Consistent marginals for a spin-(½, ½, ½, ½, 1) Heisenberg strip with five sites, two triangles and two pentagons per cell

Each cell n ∈ ℤ has spins aₙ, bₙ, cₙ, dₙ and fₙ of lengths ½, ½, ½, ½ and 1 (ħ = 1), and

H = Σₙ [aₙ·bₙ + aₙ·cₙ + aₙ·dₙ + dₙ·aₙ₊₁ + bₙ·cₙ + bₙ·fₙ + cₙ·fₙ + fₙ·aₙ₊₁].

Bound the ground-state energy per cell, e, by requiring a cluster's density matrix to look translation invariant.

Gaps and percentages come from the printed, rounded numbers.

On the consecutive sites d₁, f₁, a₂, b₂, c₂, d₂, f₂, a₃ (written d₁…a₃), sharing each term equally among its copies gives

K = a₂·b₂ + a₂·c₂ + a₂·d₂ + (1/2) (d₁·a₂ + d₂·a₃ + f₁·a₂ + f₂·a₃) + b₂·c₂ + b₂·f₂ + c₂·f₂,

whose translates add up to H. The lowest sectors of K begin at −2.976 for total spin 0 (19 multiplets), −3.1740 for 1 (43) and −3.147 for 2 (40). So e ≥ −3.1740 (bounds are verified and rounded outwards). Averaged over translations, the true state has the same reduced density matrix (marginal) on d₁f₁a₂ and d₂f₂a₃, and minimizing ⟨K⟩ under that condition raises the bound to −3.0780. To see what matters, each row below requires one more operator to have the same mean on all its copies in the cluster. Each was picked for its gain and simplicity, from up to 13 tried at that step.

operator | copies' means in the previous optimal density matrix | e ≥ | part of the full gain so far
dₙ·fₙ | 0.50, −0.002 | −3.1148 | 62%
dₙ·aₙ₊₁ | −0.21, −0.68 | −3.0796 | 98%

The multipliers of these conditions add terms that cancel between translates. Rounded, they give the certificate

K′ = a₂·b₂ + a₂·c₂ + a₂·d₂ + 0.6 d₁·a₂ + 0.4 d₂·a₃ + b₂·c₂ + b₂·f₂ + c₂·f₂ + 0.5 f₁·a₂ + 0.5 f₂·a₃ + 0.15 d₁·f₁ − 0.15 d₂·f₂.

The lowest sectors of K′ begin at −3.044 for total spin 0, −3.08095 for 1 and −3.08142 for 2. So e ≥ −3.0815. The last row's −3.0796 uses the multipliers before rounding, and the full −3.0780 uses all the conditions, in separate certificates.

Matrix-product states of bond dimension χ give e ≤ −2.615 (χ = 2), −2.857 (χ = 4), −2.967 (χ = 8), −2.983 (χ = 16) and −2.984 (χ = 32). The best product state found has −1.892, so the correlation energy is about 1.092. The table's three lower bounds impose no condition, equal means for the terms of H, and equal marginals. The gap from the third to −2.984 is given relative to the correlation energy.

best cluster tried of each length | states | no condition | terms of H | marginals | gap | time
a₁…a₂ | 96 | −3.332 | −3.332 | −3.332 | 32% | 0.1 s
f₁…a₃ | 288 | −3.416 | −3.235 | −3.235 | 23% | 0.2 s
d₁…a₃ | 576 | −3.1740 | −3.143 | −3.0780 | 8.6% | 0.3 s
c₁…a₃ | 1152 | −3.317 | −3.142 | −3.066 | 7.5% | 0.5 s
a₁…f₂ | 2304 | −3.280 | −3.140 | −3.037 | 4.9% | 1 s
a₁…a₃ | 4608 | −3.160 | −3.068 | −3.029 | 4.1% | 6 s

Hence −3.029 ≤ e ≤ −2.984. The lower bound comes from the marginals on a₁…a₃, by a separate certificate that is not printed. On a₁…a₃, operators outside H close 46% of the gap left at −3.068.

uncertified mean (a selection) | optimum on 8 spins | on 11 | trial state
aₙ·bₙ | −0.249 | −0.253 | −0.194
aₙ·cₙ | −0.249 | −0.253 | −0.194
aₙ·dₙ | −0.338 | −0.263 | −0.535
dₙ·aₙ₊₁ | −0.232 | −0.263 | −0.051
bₙ·cₙ | 0.250 | 0.250 | 0.250
bₙ·fₙ | −0.884 | −0.870 | −0.897
cₙ·fₙ | −0.884 | −0.870 | −0.897
fₙ·aₙ₊₁ | −0.493 | −0.506 | −0.466

The optimum has entropy 2.36 bits on d₁…a₃ but 2.99 on d₁f₁a₂, a drop that no translation-invariant state can have. On a₁…a₃ the drop is 0.75 bits.